46 spin-polarized electrons in a three-dimensional parabolic dot

N = 46 spin-polarized electrons have H = Σ½(pᵢ² + rᵢ²) + ΣV(rᵢⱼ) on ℝ³, in oscillator units, with V = 4/r for each of 1035 pair distances r. This is Hooke's atom with ω = 1/16 in atomic units. E is the ground-state energy.

Bounds are rounded outwards (lower ones down, upper ones up), and the constants in the tangent bound in the safe direction. Gaps come from the printed numbers.

Filling shells gives 1 × 1.5 + 3 × 2.5 + 6 × 3.5 + 10 × 4.5 + 15 × 5.5 + 11 × 6.5 = 229 for V = 0, of which 227.5 is internal. Keeping fractions x of the internal kinetic energy and y of the trap leaves 227.5√(xy).

Tangent: convexity in r² gives 1/r ≥ 3/(2 × 5.85) − r²/(2 × 5.85³). Over 1035 pairs that uses 46 × 4/5.85³ ≤ 0.91908 of the trap, so E ≥ 1.5 + 227.5√0.08092 + 6210/5.85, at least 1127.75.

Pairs: give them 0.3 of the kinetic energy and 0.94 of the trap, as 0.6p²/46 + 0.94r²/92 + 4/r each. Its levels are certified to be at least 1.0542 in odd states. So E ≥ 1.5 + 227.5√(0.7 × 0.06) + 1035 × 1.0542 ≥ 1139.22. Giving them everything, as Hall and Post do, yields 1135.34.

Onsager: centre a countercharge 46 on the centre of mass, ρ = 0, filling a ball of radius 5.85. Its potential is at least 69(1 − ρ²/102.6675)/5.85, and its self-energy is 1269.6/5.85. Spreading each electron in a ball of radius 5.85/∛46 costs at most 0.9∛46/5.85. As field energy is positive, ΣV + 0.91907 × ½Σρᵢ² ≥ 4 × (325.538 − 25.357) up to rounding, so E ≥ 1.5 + 227.5√0.08093 + 1200.724, at least 1266.94.

From above, average the C(21, 11) determinants of least quanta at internal frequency Ω. By relative quanta q, with 1/r in units of √(Ω/2π):
q | pairs | ⟨1/r⟩ | product
1 | 69477/256 | 4/3 | 361.8594
3 | 23195/64 | 1 | 362.4219
5 | 33887/128 | 5/6 | 220.6185
7 | 7371/64 | 35/48 | 83.9795
9 | 5445/256 | 21/32 | 13.9581
The sum is 1042.8374, so the energy is 1.5 + 113.75(Ω + 1/Ω) + 1664.1277√Ω, and Ω = 0.25 gives E ≤ 1317.01.

Relative to the shift 1317.01 − 229, the gaps are 17% for the tangent, 16% for pairs and 4.6% for Onsager, so 1266.94 ≤ E ≤ 1317.01.

For other N:
N | free | tangent point | tangent bound | radius | Onsager | Ω | upper
23 | 91.5 | 4.75 | 354.94 | 4.7 | 386.96 | 0.32 | 408.55
45 | 222.5 | 5.8 | 1087.14 | 5.8 | 1220.55 | 0.26 | 1269.24
47 | 235.5 | 5.9 | 1168.89 | 5.85 | 1314.27 | 0.25 | 1365.40
92 | 572 | 7.3 | 3574.65 | 7.25 | 4103.77 | 0.2 | 4217.91